Zero-point energy of ¹⁶O¹⁹F⁻ from local energies

The ¹Σ⁺ state of ¹⁶O¹⁹F⁻, not rotating, is modelled in cm⁻¹ on the whole line by

H = −7.008 d²/dx² + V, V = 21660y² − 300y³ + 700y⁴, y = 1 − e⁻ˣ < 1.

Here x = 1.9(r − 1.522) for a bond length r in Å, and the reduced mass 8.6839 u gives the kinetic coefficient K = 7.008. V was fitted to CCSD(T)/def2-TZVPPD energies from 1.28 to 1.96 Å (rms error 5 cm⁻¹ about its unrounded minimum) and made to keep a single well outside that range; the rounded numbers define H.

Enclose the lowest eigenvalue E₀, and test the spectroscopic formulas for ¹⁶O¹⁹F⁻ against it. All claims are about this model, not about experiment.

Bounds, including any figure marked "at least", are rounded outwards (lower ones down, upper ones up). Slacks and percentages come from the printed numbers.

Expanding, V = 21660(x² − 1.014x³ + 0.6364x⁴ + …). Perturbation theory then gives levels Y₀₀ + ωₑ(v + ½) − ωₑxₑ(v + ½)², with ωₑ = 2√(7.008·21660) = 779.21314, ωₑxₑ = 6.81639 and Dunham's constant Y₀₀ = 0.09677.

A Morse curve D(y − η)² has levels (2v + 1)√(KD)(1 − η) − K(v + ½)². With D = 21637 and η = 5×10⁻⁵, V minus that curve is about −5.409×10⁻⁵ + 2.164y + 23y² − 300y³ + 700y⁴, which is at least −0.04 (lowest at y = −0.029). So

E₀ ≥ √(7.008·21637)·0.99995 − 7.008/4 − 0.04 ≥ 387.58.

For A = d/dx + W(y), H = K A†A + U with U = V − KW² + K(1 − y)dW/dy, so E₀ ≥ min U. A linear W repeats the Morse comparison. A term wy² in W would cancel the −300y³ at w ≈ −0.385, and keeps U bounded below for |w| < √(700/7.008) = 9.99. Take

W = −0.5069 + 55.614y − 0.38y²,
U ≈ 387.942 + 0.05237y − 12.54y² − 3.795y³ + 699y⁴.

U has minima 387.884 at y = −0.094 and 387.888 at y = 0.096, so E₀ ≥ 387.88. That removes 72% of the Morse bound's slack. It is still 0.12 under the best upper bound below, 387.997984. In an uncertified grid solution the discarded K⟨A†A⟩ accounts for 9.3×10⁻⁵ cm⁻¹, and the rest is the mean of U above the bound.

From above, take φ = exp(−55.09x − 55.6e⁻ˣ). Integrating by parts, 111.2⟨yⁿ⁺¹⟩ = (1.02 − n)⟨yⁿ⟩ + n⟨yⁿ⁻¹⟩, so ⟨y⟩ = 0.009173, ⟨y²⟩ = 0.00899445551, ⟨y³⟩ = 8.5708×10⁻⁵ and ⟨y⁴⟩ = 0.000241130. The kinetic energy is 7.008·55.09/2, and

E₀ ≤ ⟨H⟩ ≈ 193.035360 + 194.819906 − 0.025712 + 0.168791, at most 387.99835.

The local energy Hφ/φ ≈ 387.82 + 7.793y − 4.251y² − 300y³ + 700y⁴ has variance σ² = 0.90099. Also V ≥ 21660(y − 0.0002)² − 1, which puts E₁ above 1151. Temple's inequality, E₀ ≥ ⟨H⟩ − σ²/(E₁ − ⟨H⟩), then lowers ⟨H⟩ by 0.90099/(1151 − 387.99835) ≈ 0.001181, to E₀ ≥ 387.99716.

Now multiply φ by a polynomial F(y). Any positive ψ gives Barta's bound E₀ ≥ min Hψ/ψ, which is the factorization with W = −ψ′/ψ; a linear program chooses F for it. Temple's bound uses the F of lowest energy (Ritz's). Each slack is the distance below 387.997984, relative to the anharmonic shift |E₀ − ωₑ/2| = 1.61.

degree ≤ | Barta | slack | Temple | slack | Ritz (upper) | time
0 | 387.34 | 41% | 387.99716 | 0.051% | 387.99835 | 200 ms
2 | 387.53 | 29% | 387.99752 | 0.029% | 387.99817 | 400 ms
4 | 387.916 | 5.1% | 387.997981 | 0.00019% | 387.997984 | 500 ms
6 | 387.9964 | 0.098% | 387.997983 | 6.2×10⁻⁵% | 387.997984 | 600 ms
8 | 387.997919 | 0.0040% | 387.997983 | 6.2×10⁻⁵% | 387.997984 | 1.2 s

Barta's certificate for degree ≤ 4 is F = 1 − 0.00294y − 0.009y² + 0.1267y³ + 0.032y⁴. Its local energy dips to 387.9166 at y = −0.094 and 387.9166 at y = 0.085, while φ has an rms width of 0.094 in y. Sturm's theorem shows that neither F nor (H − 387.916)(Fφ)/φ has a root with y ≤ 1.

Barta's bound passes Temple's for φ alone at degree 8. For ¹⁶O¹⁹F⁻ the best enclosure is 387.997983 ≤ E₀ ≤ 387.997984 cm⁻¹. Hence ωₑ/2 = 389.61 is too high by at least 1.6, ωₑ/2 − ωₑxₑ/4 = 387.9025 is too low by at least 0.095 and ωₑ/2 − ωₑxₑ/4 + Y₀₀ = 387.99924 is too high by at least 0.0012.

Gaps and ratios use the printed bounds unless stated. Intermediate decimals and uncertified values are each rounded from full precision. The final lower bound is the table's at degree 6, and the worked certificates are lower rungs.